A polyomino of 13 squares in the magnetic field B = 1.5

■ · · · · ·
■ · · · · ·
■ ■ ■ ■ ■ ■
■ ■ ■ ■ ■ ·

These unit squares have the origin at the picture's lower left corner. Bound the lowest eigenvalue λ₁ of the continuum (−i∇ − A)², with curl A = B and hard walls.

Bounds, including that on |A|, are rounded outwards (lower ones down, upper ones up). Percentages come from the printed bounds.

The flux is 1.5×13/2π = 3.10 quanta. Take A = B(−0.1x − 0.7y + 1.4, 0.3x + 0.1y − 0.6).

hull corner | A/B | squared
(0, 4) | (−1.4, −0.2) | 2
(0, 0) | (1.4, −0.6) | 2.32
(5, 0) | (0.9, 0.9) | 1.62
(6, 1) | (0.1, 1.3) | 1.7
(6, 2) | (−0.6, 1.4) | 2.32
(1, 4) | (−1.5, 0.1) | 2.26

So |A| ≤ 1.53B, and by the triangle inequality no √λₙ moves faster than 1.53 per unit of B. If the bound so carried for level n exceeds Ritz value n − 1, Lehmann–Goerisch restores tight lower bounds below n. Each step thus spends at least one level. At B = 0, where Lehmann–Goerisch starts the chain from Liu's bound on a higher level, 2.8295 ≤ λ₁ ≤ 2.8296. Each row carries one bound to the next field, checks it against the Ritz value below it, and encloses λ₁ there.

at the old B | new B | carried bound | Ritz | λ₁
λ₂₆ ≥ 33.87 | 0.07 | (√33.87 − 0.1071)² ≥ 32.63 | λ₂₅ ≤ 32.15 | 2.830 to 2.831
λ₂₄ ≥ 31.32 | 0.16 | (√31.32 − 0.1377)² ≥ 29.79 | λ₂₃ ≤ 29.44 | 2.832 to 2.833
λ₂₃ ≥ 29.26 | 0.21 | (√29.26 − 0.0765)² ≥ 28.43 | λ₂₂ ≤ 28.16 | 2.834 to 2.835
λ₂₂ ≥ 27.91 | 0.26 | (√27.91 − 0.0765)² ≥ 27.10 | λ₂₁ ≤ 26.80 | 2.837 to 2.838
λ₂₀ ≥ 26.37 | 0.35 | (√26.37 − 0.1377)² ≥ 24.97 | λ₁₉ ≤ 24.70 | 2.843 to 2.844
λ₁₉ ≥ 24.55 | 0.39 | (√24.55 − 0.0612)² ≥ 23.94 | λ₁₈ ≤ 23.76 | 2.846 to 2.847
λ₁₈ ≥ 23.59 | 0.42 | (√23.59 − 0.0459)² ≥ 23.14 | λ₁₇ ≤ 22.93 | 2.849 to 2.850
λ₁₇ ≥ 22.78 | 0.44 | (√22.78 − 0.0306)² ≥ 22.48 | λ₁₆ ≤ 22.23 | 2.851 to 2.852
λ₁₆ ≥ 22.10 | 0.49 | (√22.10 − 0.0765)² ≥ 21.38 | λ₁₅ ≤ 21.18 | 2.856 to 2.857
λ₁₅ ≥ 21.06 | 0.56 | (√21.06 − 0.1071)² ≥ 20.08 | λ₁₄ ≤ 19.90 | 2.864 to 2.865
λ₁₄ ≥ 19.88 | 0.72 | (√19.88 − 0.2448)² ≥ 17.75 | λ₁₃ ≤ 17.63 | 2.887 to 2.888
λ₁₃ ≥ 17.59 | 0.8 | (√17.59 − 0.1224)² ≥ 16.57 | λ₁₂ ≤ 16.42 | 2.901 to 2.902
λ₁₂ ≥ 16.38 | 0.84 | (√16.38 − 0.0612)² ≥ 15.88 | λ₁₁ ≤ 15.73 | 2.908 to 2.909
λ₁₁ ≥ 15.68 | 0.99 | (√15.68 − 0.2295)² ≥ 13.91 | λ₁₀ ≤ 13.79 | 2.938 to 2.939
λ₁₀ ≥ 13.73 | 1.04 | (√13.73 − 0.0765)² ≥ 13.16 | λ₉ ≤ 13.02 | 2.950 to 2.951
λ₉ ≥ 12.98 | 1.11 | (√12.98 − 0.1071)² ≥ 12.21 | λ₈ ≤ 12.06 | 2.966 to 2.967
λ₈ ≥ 12.04 | 1.19 | (√12.04 − 0.1224)² ≥ 11.20 | λ₇ ≤ 11.13 | 2.987 to 2.988
λ₇ ≥ 11.06 | 1.21 | (√11.06 − 0.0306)² ≥ 10.85 | λ₆ ≤ 10.78 | 2.992 to 2.993
λ₆ ≥ 10.74 | 1.27 | (√10.74 − 0.0918)² ≥ 10.14 | λ₅ ≤ 9.966 | 3.008 to 3.009
λ₅ ≥ 9.921 | 1.49 | (√9.921 − 0.3366)² ≥ 7.913 | λ₄ ≤ 7.835 | 3.075 to 3.076
λ₄ ≥ 7.789 | 1.5 | (√7.789 − 0.0153)² ≥ 7.703 | λ₃ ≤ 5.663 | 3.07843 to 3.07851

After 21 steps with 1181 quintic functions (9.7 s), 3.07843 ≤ λ₁ ≤ 3.07851, a width of 0.032% of the magnetic shift, which is about 3.07851 − 2.8295 = 0.24901. Also 4.050 ≤ λ₂ ≤ 4.051 and 5.661 ≤ λ₃ ≤ 5.663. The Landau bound λ₁ ≥ B reaches 49% of λ₁, and the diamagnetic bound, which is the field-free 2.8295, reaches 92%. Uncertified, the field-free state has the position covariance C ≈ [0.883, −0.005; −0.005, 0.133], so its shift B² det C/tr C ≈ 0.260 in the best linear gauge is 1.04 times the true one.